Contact forces on a line: energy bounds for AABB and AAABB with masses 3 : 1

Particles on a continuous line, at zero total momentum, have H = Σpᵢ²/2mᵢ − Σgᵢⱼ δ(xᵢ − xⱼ), with ħ = 1, masses m_A = 3 and m_B = 1, and couplings g_AA = 3, g_AB = 4 and g_BB = 1. Like particles are bosons. Bound the bottom E of the spectrum of AABB and AAABB, and test its stability.

Bounds given as decimals are rounded outwards (lower ones down, upper ones up), and decimal values of ε down. Percentages come from the printed numbers.

Pairs. If the kinetic energy is shared out as Σaᵢⱼpᵢⱼ², with pᵢⱼ conjugate to xᵢ − xⱼ, each attractive pair contributes at least −g²/4a. With μ the reduced mass, the naive a = 1/[2μ(N − 1)], for N particles, drops the pairs' overall motion, and Hall and Post's a = (mᵢ + mⱼ)/(2μΣm) does not. Their optimized version also mixes spectators' momenta into each pᵢⱼ (particles are numbered alphabetically). Percentages are gaps to the best upper bound, relative to its size.
For AABB, the attractive pairs AA, AB and BB get a = (1/9, 2/9, 1/3) and E ≥ −81/4 + 4 × (−18) − 3/4 = −93 (95%), or a = (1/4, 1/3, 1/4) and E ≥ −9 + 4 × (−12) − 1 = −58 (21%). With p₁₂ = (p₁ − p₂)/2, p₁₃ = (p₁ − p₃)/2 + (11/52)p₂ + (7/26)p₄ and p₃₄ = (p₃ − p₄)/2, the shares can be a = (0.20838, 0.37539, 0.11148), rounded down, and E ≥ −55.67 (17%).
For AAABB, the attractive pairs AA, AB and BB get a = (1/12, 1/6, 1/4) and E ≥ 3 × (−27) + 6 × (−24) − 1 = −226 (109%), or a = (2/11, 8/33, 2/11) and E ≥ 3 × (−99/8) + 6 × (−33/2) − 11/8 = −275/2 (27%). With p₁₂ = (p₁ − p₂)/2, p₁₄ = (p₁ − p₄)/2 + (5/24)(p₂ + p₃) + (1/4)p₅ and p₄₅ = (p₄ − p₅)/2, the shares can be a = (0.1599, 0.2747, 0.07284), rounded down, and E ≥ −133.1 (23%).

Orderings. Cut space into the orderings of the particles, and split each contact's g into shares y and y′ for the two orderings that meet there. In one ordering, give the particles numbers u that step up by y from left to right. Completing the squares |∂ᵢΨ + 2mᵢuᵢΨ|², with Σmu shifted to 0, absorbs those shares and leaves the energy ε = −2[Σmu² − (Σmu)²/Σm], so E ≥ min ε. One choice is y = g/2. Another is Barta's, 2mᵢuᵢ = −∂ᵢ ln ψ for ψ = exp(−Σκᵢⱼ|xᵢ − xⱼ|) with κ = μg, and then ε is ψ's local energy. Mirror images are counted together.
For AABB, κ = 9/2 (AA), 3 (AB) and 1/2 (BB).
ordering | ε for y = g/2 | 2mu from ψ | its ε
AABB | −34 | −21/2, −3/2, 11/2, 13/2 | −55
ABAB | −76 | −21/2, −1/2, 9/2, 13/2 | −43
ABBA | −61 | −21/2, −1/2, 1/2, 21/2 | −37
BAAB | −37 | −13/2, −9/2, 9/2, 13/2 | −49
Halving is limited by ABAB, where u = (0, 2, 4, 6) and E ≥ −2[88 − 20²/8] = −76 (59%). Barta's choice is limited by AABB, and gives E ≥ −55 (15%).
For AAABB, κ = 9/2 (AA), 3 (AB) and 1/2 (BB).
ordering | ε for y = g/2 | 2mu from ψ | its ε
AAABB | −806/11 | −15, −6, 3, 17/2, 19/2 | −505/4
AABAB | −1604/11 | −15, −6, 5/2, 9, 19/2 | −421/4
AABBA | −1346/11 | −15, −6, 5/2, 7/2, 15 | −361/4
ABAAB | −1490/11 | −15, −7/2, 0, 9, 19/2 | −409/4
ABABA | −208 | −15, −7/2, 0, 7/2, 15 | −349/4
BAAAB | −76 | −19/2, −9, 0, 9, 19/2 | −469/4
Halving is limited by ABABA, where u = (0, 2, 4, 6, 8) and E ≥ −2[280 − 44²/11] = −208 (92%). Barta's choice is limited by AAABB, and gives E ≥ −505/4 (17%).

Best shares. Maximizing min ε, with y + y′ ≥ g at each contact, is a convex problem, whose solution is rounded here. The last column compares its multipliers with the orderings' probabilities in the best one-term trial state shown below, each rounded so that they add up to 1. For AABB:
ordering | y | ε | probability
AABB | 1.5, 2.692, 0.5 | −47.90 | 0.336 / 0.302
ABAB | 1.542, 1.308, 2.257 | −47.91 | 0.308 / 0.330
ABBA | 1.743, 0.5, 1.743 | −47.92 | 0.083 / 0.102
BAAB | 2.458, 1.5, 2.458 | −47.92 | 0.273 / 0.266
So E ≥ −47.92, and with six decimals in y, E ≥ −47.91 (0.29%, 0.06 s).
For AAABB:
ordering | y | ε | probability
AAABB | 1.5, 1.5, 3.236, 0.5 | −108.7 | 0.237 / 0.220
AABAB | 1.5, 2.093, 0.764, 2.733 | −108.7 | 0.195 / 0.197
AABBA | 1.5, 2.287, 0.5, 1.267 | −108.7 | 0.102 / 0.112
ABAAB | 0.983, 1.907, 1.5, 2.872 | −108.6 | 0.214 / 0.218
ABABA | 1.128, 1.713, 1.713, 1.128 | −108.6 | 0.057 / 0.062
BAAAB | 3.017, 1.5, 1.5, 3.017 | −108.7 | 0.195 / 0.191
So E ≥ −108.7, and with six decimals in y, E ≥ −108.61 (0.30%, 0.02 s).

Upper bounds. The state exp(−Σ c × gap between neighbours) is continuous if each rate c depends only on the two groups that the gap separates, and an ordering then has weight Π1/c, as does its mirror image.
For AABB, ψ has c = 21/2 (A|ABB), 13/2 (B|AAB), 12 (AA|BB) and 11 (AB|AB), and the weighted mean of its ε gives E ≤ −47.61. A sum of six such terms gives −47.77 (1.6 s).
For AAABB, ψ has c = 15 (A|AABB), 19/2 (B|AAAB), 21 (AA|ABB), 37/2 (AB|AAB) and 18 (BB|AAA), and the weighted mean of its ε gives E ≤ −107.8. Rates (16, 9.1, 21, 19, 17) give −108.10, and a sum of six such terms gives −108.28 (0.7 s).

Result. The same method bounds the fragments, whose energies are the break-up thresholds. For AABB, −47.91 ≤ E ≤ −47.77. The thresholds obey E(AAB) ≥ −25.38, E(ABB) ≥ −13.91, E(AB) + E(AB) ≥ −12.00 and E(BB) + E(AA) ≥ −7.00, so AABB is stable by at least 22. For AAABB, −108.61 ≤ E ≤ −108.28. The thresholds obey E(AAAB) ≥ −64.79, E(AABB) ≥ −47.91, E(AAB) + E(AB) ≥ −31.38 and E(AAA) + E(BB) ≥ −27.25, and the rest are no lower than the last, so AAABB is stable by at least 43.